Torsional levels of dichlorofluoro(fluoromethyl)silane

Let φ be the F–Si–C–F dihedral angle of dichlorofluoro(fluoromethyl)silane (SMILES FC[Si](F)(Cl)Cl). In cm⁻¹, on 2π-periodic functions,

H = −(d/dφ)F(d/dφ) + V, F = 0.844 − 0.002 cos φ − 0.053 cos 2φ,
V = 398 + 20 cos φ + 60 cos 2φ + 375 cos 3φ.

V was fitted to MP2/def2-TZVP energies along a relaxed scan (rms error 0.9 cm⁻¹), and F to the inverse reduced moment of inertia; the rounded numbers define H. Let E₀ < E₁ < … be the levels whose states are even in φ. Bound the ground level E₀ and the spacings above it, and find what they prove about the shape of dichlorofluoro(fluoromethyl)silane. All claims are about this model, not about experiment.

Bounds, including derived ones, the tabulated min U and any figure marked "at least" or "at most", are rounded outwards (lower ones down, upper ones up). Percentages come from the printed numbers.

Between 0° and 180°, V peaks at 0° (853.0) and 122° (734.2). The well at 62° has V = 0.892 and V″ = 3481.41, so its harmonic quantum is √(2·0.872687·3481.41) = 77.951 and its harmonic ground level 39.868. The well at 180° has V = 63.000 and V″ = 3155.00, so its harmonic quantum is √(2·0.793000·3155.00) = 70.738 and its harmonic ground level 98.369.

For any S(φ), Barta's inequality with exp S gives E₀ ≥ min U, where U = V − (FS′)′ − FS′². A cosine series S makes U a polynomial in cos φ, whose minimum is checked by Sturm's theorem.

S = 14.9 cos φ − 7.8 cos 2φ gives U ≈ 198.4 + 229.5 cos φ + 136.4 cos 2φ + 171.3 cos 3φ + 101.6 cos 4φ + 6.0 cos 5φ − 3.2 cos 6φ, with the minima 22.0 at 61° and 21.9 at 159°.

S = 1.605 cos φ − 1.65 cos 2φ − 4.36 cos 3φ gives a U with the minima 38.384 at 57°, 38.399 at 69° and 88 at 180°.

S = 10.234 cos φ − 7.258 cos 2φ − 2.093 cos 3φ − 0.643 cos 4φ gives a U with the minima 38.631 at 56°, 38.642 at 68° and 38.641 at 180°.

cosines in S | best min U found | distance to the upper bound 39.333660, relative to the zero-point energy 38.4 | time
1 | 0.8 | 100% | 60 ms
2 | 21.8 | 46% | 100 ms
3 | 38.38 | 2.5% | 200 ms
4 | 38.63 | 1.8% | 200 ms
6 | 39.289 | 0.12% | 300 ms
8 | 39.3293 | 0.011% | 500 ms
12 | 39.33344 | 0.00057% | 1.2 s

Excited levels need another argument. Keep cos mφ for m ≤ M. Within the omitted waves H ≥ 0.789m², and only the first 3 of them couple back, so a finite matrix bounds every level from below. That floor passes E₁ only from m ≈ √(97.98/0.789) = 11.1. The upper ends are Ritz values, and the results after this table use M = 36.

M | E₀ | E₁ | time
6 | [−61, 67] | [−53, 130] | 7 ms
12 | [20, 41] | [28, 100] | 9 ms
18 | [39.281, 39.363] | [97.84, 98.02] | 10 ms
24 | [39.33354, 39.33379] | [97.97624, 97.97672] | 20 ms
30 | [39.333659, 39.333660] | [97.976492, 97.976494] | 20 ms
36 | [39.333659, 39.333660] | [97.976492, 97.976493] | 30 ms

In this table Barta's bound with 4 cosines is passed at M = 18. The lowest harmonic level, 39.868, is too high by at least 0.53.

With E₁ in [97.976492, 97.976493], the spacing E₁ − E₀ is 58.642 to 58.643. The same truncation works in the other sector, where the bounds are subtracted before rounding. Among sin mφ, the lowest level is at most 2×10⁻⁹ above E₀. E₀ is about 694.9 below the lowest peak, at 122°.

Which levels belong to the well at 180°? A Ritz vector's residual, over the certified distance to the neighbouring levels, bounds the error in any probability (Davis–Kahan), here by 3×10⁻⁵. The weights from 122° to 180°, with its symmetric images, are:

level | energy | weight
E₀ | [39.333659, 39.333660] | ≤ 0.001
E₁ | [97.976492, 97.976493] | ≥ 0.999

So E₁ is the first of these levels to lie mostly in that range, and it is below the well's rim, 734.2. That conformer of dichlorofluoro(fluoromethyl)silane is 58.642 to 58.643 cm⁻¹ above the ground level. Against the well at 62°, the minima alone would say 62.11, and the harmonic levels 58.50.

Gaps and ratios use the printed bounds unless stated. Intermediate decimals and uncertified values are each rounded from full precision.